Certified bond orders and spin correlations of m-divinylbenzene in the Hubbard model

The molecule is C₁₀H₁₀, with the SMILES C=Cc1cccc(C=C)c1. Its 10 carbons, numbered in that order, have one π orbital each, and the 10 bonds are 1–2–…–9, 3–10 and 7–10. The Hamiltonian is H = −t Σ hᵢⱼ + U Σ nᵢ↑nᵢ↓, where hᵢⱼ = Σσ (c†ᵢσ cⱼσ + h.c.) hops along a bond. Here t = 1 and U = 4, so energies are in units of t.

Consider the lowest state of this finite lattice model with 10 π electrons and total spin S = Sᶻ = 0, or the equal mixture if there are several. We bound its expectation values of 11 local operators X, such as h₁₂, n₁↑n₁↓ and S₁·S₂. A bond's order is ⟨hᵢⱼ⟩/2.

Bounds are rounded outwards (lower ones down, upper ones up). Ratios and percentages come from the printed numbers.

The Hückel levels are ±2.222, ±1.618, ±1.240, ±0.726 and ±0.618, so 10 free electrons close a shell below a gap of 1.236. Atom by atom, the frontier orbitals are (0.43, 0.26, −0.26, −0.43, 0, 0.43, 0.26, −0.26, −0.43, 0) at −0.618 and (0.43, −0.26, −0.26, 0.43, 0, −0.43, 0.26, 0.26, −0.43, 0) at 0.618. A Lanczos vector of spin 0 over 63,504 determinants shows that the lowest singlet has ⟨H⟩ ≤ −5.8979, against −4.6558 for the best determinant found, a correlation energy of 1.2421. So that singlet's ⟨X⟩ lies between the least and greatest values over all moments that obey its ceiling on ⟨H⟩, make ⟨A†B⟩ a positive semidefinite matrix, and have ⟨A†Z⟩ = 0 for Z = Σnᵢ − 10 and the total Sᶻ and S⁺. They are also invariant under spin rotations, particle–hole conjugation and the symmetry (1↔9, 2↔8, 3↔7, 4↔6). A and B run over 1, cᵢσ, nᵢ, nᵢ↑nᵢ↓, cᵢ↑cᵢ↓ and the spins Sᵢ and the families below, together with adjoints, spin-rotated images and i ↔ j.

level | added | moments | ⟨H⟩ ≥ | room under the ceiling | room/correlation energy | seconds for all X
1 | nᵢ↓cᵢ↑ on the 10 atoms | 152 | −6.6854 | 0.7875 | 63% | 2.4
2 | Sᶻᵢcⱼ↑ + S⁻ᵢcⱼ↓ on the 10 bonds; Sᶻᵢcₖ↑ + S⁻ᵢcₖ↓ on the 12 pairs i, k two bonds apart | 525 | −6.0939 | 0.1960 | 16% | 11
3 | c†ⱼ↓cᵢ↑cᵢ↓ on the 10 bonds; nᵢcⱼ↑ on the 10 bonds; c†ᵢσ cⱼσ′ and cᵢσ cⱼσ′ on the 10 bonds | 1235 | −6.0303 | 0.1324 | 11% | 52
4 | stationarity conditions, ⟨[H, A†B]⟩ = 0, true of any eigenstate, for A and B of the form cᵢ↑ or nᵢ↓cᵢ↑ | 1235 | −6.0202 | 0.1223 | 9.8% | 52

Each end of each interval on ⟨X⟩ has its own verified certificate.

X | free electrons | level 1 | level 2 | level 3 | level 4 | symmetry-averaged trial state
h₁₂ | 1.824 | [0.35, 1.85] | [0.88, 1.65] | [0.964, 1.603] | [1.137, 1.400] | 1.340
h₂₃ | 0.810 | [0.05, 1.52] | [0.29, 1.09] | [0.351, 1.010] | [0.452, 0.872] | 0.633
h₃₄ | 1.207 | [0.13, 1.58] | [0.61, 1.32] | [0.681, 1.261] | [0.778, 1.139] | 0.994
h₃,₁₀ | 1.242 | [0.19, 1.39] | [0.64, 1.27] | [0.713, 1.221] | [0.814, 1.122] | 1.012
h₄₅ | 1.342 | [0.29, 1.42] | [0.73, 1.30] | [0.781, 1.258] | [0.916, 1.150] | 1.058
h₁₂ − h₂₃ | 1.014 | [−0.89, 1.56] | [−0.06, 1.22] | [0.073, 1.137] | [0.282, 0.943] | 0.707
n₁↑n₁↓ | 0.250 | [0.004, 0.191] | [0.031, 0.131] | [0.0377, 0.1203] | [0.0625, 0.0853] | 0.0752
n₃↑n₃↓ | 0.250 | [0.03, 0.25] | [0.075, 0.180] | [0.082, 0.172] | [0.109, 0.150] | 0.128
S₁·S₂ | −0.312 | [−0.73, 0.73] | [−0.66, −0.37] | [−0.640, −0.419] | [−0.602, −0.446] | −0.565
S₂·S₃ | −0.061 | [−0.69, 0.69] | [−0.34, 0.04] | [−0.305, 0.006] | [−0.275, −0.017] | −0.122
S₄·S₆ | 0.000 | [−0.73, 0.73] | [−0.21, 0.19] | [−0.132, 0.181] | [−0.116, 0.172] | 0.107

Level 1 proves that the interaction lowers ⟨n₁↑n₁↓⟩. Level 2 proves that the interaction lowers ⟨S₁·S₂⟩ and that the interaction lowers ⟨n₃↑n₃↓⟩. Level 3 proves that bond 1–2 has a higher order than 2–3. No level proves that the spins on atoms 4 and 6 are ferromagnetically correlated, as in the trial state. Subtracting level 4's intervals of h₁₂ and h₂₃ would give [0.265, 0.948], 1.03 times as wide as bounding the difference itself. Stationarity narrows the intervals by 8% for S₄·S₆ up to 72% for n₁↑n₁↓.

A worse trial state raises the ceiling. At level 3 the interval for h₂₃ then grows like this:

ceiling raised by | room | interval | width/√room
0 | 0.1324 | [0.351, 1.010] | 1.8
0.1 | 0.2324 | [0.251, 1.116] | 1.8
0.4 | 0.5324 | [0.050, 1.330] | 1.8
2 | 2.1324 | [−0.527, 1.829] | 1.6

From the first row to the third, the width goes as the room to the power 0.48, near the ½ expected if the least energy at fixed ⟨X⟩ is quadratic in ⟨X⟩.